The dipole moment μ_z of 2-azetidinone from energy bounds alone

2-Azetidinone, C₃H₅NO, has the SMILES O=C1CCN1, whose order numbers its heavy atoms. The conformer taken has these (x, y, z) in Å and their images under x → −x: O1 (0, 0.09, −2.36), C2 (0, 0, −1.16), C3 (0, 0.98, 0.04), C4 (0, −0.29, 0.94), N5 (0, −1.08, −0.30), H on C3 (0.89, 1.61, 0.10), H on C4 (−0.90, −0.42, 1.56), H on N5 (0, −2.07, −0.47). Ĥ is the Coulomb Hamiltonian of 28 electrons (10 more are frozen) in 15 orbitals: 6a′² 7a′² 8a′² 9a′² 10a′² 11a′² 1a″² 12a′² 13a′² 2a″² 3a″² 14a′² 15a′² 4a″² of Hartree–Fock (RHF) in cc-pVDZ, and the lowest of the 11 virtual combinations closest to the STO-3G space. Its rounded integrals define a finite-basis problem, not the continuum one. Energies are in mEh, with totals counted from E(RHF) = −245.830 Eh. The Fock levels are 6a′ −1384 (58% on O1), 7a′ −1264 (40% on N5), 8a′ −1007 (32% on C3), 9a′ −898 (34% on C4), 10a′ −785, 11a′ −672 (53% on O1), 1a″ −671 (29% on H), 12a′ −641, 13a′ −552 (24% on O1), 2a″ −547 (40% on H), 3a″ −527 (30% on O1), 14a′ −519, 15a′ −412 (64% on O1), 4a″ −393 (58% on N5) and 5a″ 285 (59% on C2). Percentages are uncertified weights of orbitals on atoms (all H together) and, below, of vectors in excitations i → a of the RHF determinant (only the largest are listed).

ψ is the lowest of 70 ¹A′ states (in Cs), and A is the dipole moment μ_z, Σqz over all charges q, about the centre of nuclear charge (in D). Operators are projected on these states. Enclose ⟨A⟩ in ψ from the concavity of the lowest energy of Ĥ + λA, using a sharp floor under the second level and these trial states, found anew at each λ in fixed orbitals: Ritz vectors in the Hartree–Fock determinant's Krylov spaces. Bounds are rounded outwards. Widths are taken from the printed bounds; other table entries, intermediate steps and diagnostics use unrounded values.

As exceptions, the worked example's bounds on ⟨A⟩, its δ, each λ* and ratios quoted in the text come from the printed numbers. The Ritz bound U is rounded up, and Temple's L down.

Shell by shell, RHF gives 3.000 (frozen electrons) + 2×6.283 (6a′) − 2×0.461 (7a′) − 2×2.304 (8a′) − 2×4.335 (9a′) − 2×1.340 (10a′) + 2×3.266 (11a′) − 2×3.877 (1a″) + 2×2.552 (12a′) + 2×0.127 (13a′) − 2×3.391 (2a″) + 2×2.174 (3a″) − 2×3.931 (14a′) + 2×5.003 (15a′) + 2×0.765 (4a″) ≈ 4.06. A's spectrum lies between A₋ = −9.3 and A₊ = 30.3. With ψ as a trial state, the lowest ¹A′ level of Ĥ + λ(A − 4.1) obeys E₀(λ) ≤ E₀(0) + λ(⟨A⟩ − 4.1). So ⟨A⟩ is enclosed by a Ritz bound U ≥ E₀(0) and Temple's L = E − σ²/(β − E) ≤ E₀(±λ), where E and σ are a trial state's mean energy and spread. β is the second level (at λ = 0, 91% 4a″ → 5a″) rounded down, and is proved by an untimed Cholesky factorization after lifting the lowest state. λ is in mEh per D.

Krylov 4 (4 functions) has U = −20.567. At λ = 5, L = −23.1224 − 18.086²/(405 + 23.1224) ≈ −23.887, so ⟨A⟩ ≥ 4.1 + (−23.887 + 20.567)/5 ≈ 3.43. At λ = −5, L = −19.6369 − 10.051²/(384 + 19.6369) ≈ −19.888, so ⟨A⟩ ≤ 4.1 + (−20.567 + 19.888)/5 ≈ 3.97.
λ | E | σ | β | L | ⟨A⟩
−20 | −27.081 | 23.4 | 324 | −28.645 | ≤ 4.51
−10 | −20.320 | 13.2 | 368 | −20.773 | ≤ 4.13
−5 | −19.637 | 10.1 | 384 | −19.888 | ≤ 3.97
−2 | −20.002 | 11.3 | 391 | −20.316 | ≤ 3.98
−1 | −20.252 | 12.1 | 393 | −20.610 | ≤ 4.15
0 | −20.567 | 13.1 | 396 | −20.977 | –
1 | −20.948 | 14.0 | 398 | −21.418 | ≥ 3.24
2 | −21.393 | 15.0 | 400 | −21.930 | ≥ 3.41
5 | −23.122 | 18.1 | 405 | −23.887 | ≥ 3.43
10 | −27.299 | 22.8 | 412 | −28.479 | ≥ 3.30
20 | −40.331 | 29.8 | 421 | −42.259 | ≥ 3.01

Summed over excited states, the uncertified curvature −E₀″(0) is χ = 2×3.38²/417 (91% 4a″ → 5a″) + 2×1.78²/532 (82% 3a″ → 5a″) + … ≈ 0.0677. If the uncertainty δ = U − L(0) = 0.410 and χ stayed constant, ±λ would give a width of 2δ/λ + χλ, which is least, 0.47, at λ* = √(0.820/0.0677) ≈ 3.5. Of the actual 0.54, rounding aside, about 64% comes from curvature, 25% from the errors of L and the rest from the error of U. Upper bounds E cannot replace L: doing so at λ = ±0.2 would claim [3.746, 3.759], and miss the true 3.732.

For each trial space, trying round λ in a range set by λ*, the excitation gap and A's spread, and with the width in units of 0.329, the distance from RHF's 4.061 to the uncertified true 3.732:
trial | dimension | ms each | δ | λ* | best λ tried | lower | upper | width
RHF | 1 | <0.1 | 62 | 43 | 50, −20 | 0.7 | 8.9 | 25
Krylov 2 | 2 | 0.1 | 10 | 17 | ±20 | 2.2 | 5.1 | 8.8
Krylov 4 | 4 | 0.2 | 0.41 | 3.5 | ±5 | 3.43 | 3.97 | 1.6
Krylov 6 | 6 | 0.3 | 0.0094 | 0.53 | ±0.5 | 3.694 | 3.767 | 0.22
Krylov 8 | 8 | 0.3 | 0.00069 | 0.14 | ±0.2 | 3.721 | 3.742 | 0.064

From Krylov 4 to Krylov 8, δ shrinks 590-fold and the width 26-fold. The RHF value, 4.0611, is first excluded by Krylov 4, and Krylov 8 proves that correlation in this space lowers ⟨A⟩ by 0.319 to 0.341 D. ⟨A⟩ is positive, as RHF is the first to prove. Of the uncertified shift, −0.329, changes of occupation (chiefly 1a″ −0.002, 2a″ −0.007, 3a″ −0.014, 4a″ −0.014 and 5a″ +0.039) supply 0.131. The other −0.460 is off-diagonal, A_pq times the density matrix, with its largest terms from 4a″–5a″ (2×2.51×(−0.0215) ≈ −0.11), 3a″–5a″ (2×1.39×(−0.0383) ≈ −0.11) and 3a″–4a″ (2×3.16×(−0.0106) ≈ −0.067).

Varying O1–C2 (moving its two sides rigidly), with new orbitals but λ kept near its best value above, Krylov 8 gives:
O1–C2 | RHF value | β − U | δ | λ | lower | upper
1.00 Å | 2.12 | 507 | 3.1×10⁻⁵ | ±0.1 | 1.9696 | 1.9740
1.20 Å | 4.06 | 417 | 0.00069 | ±0.2 | 3.721 | 3.742
1.40 Å | 5.65 | 330 | 0.0034 | ±0.2 | 5.155 | 5.212
1.60 Å | 6.75 | 279 | 0.0035 | ±0.2 | 6.574 | 6.634
1.90 Å | 6.72 | 341 | 0.0012 | ±0.2 | 6.915 | 6.939

So ⟨A⟩ rises at each step from 1.00 Å to 1.90 Å.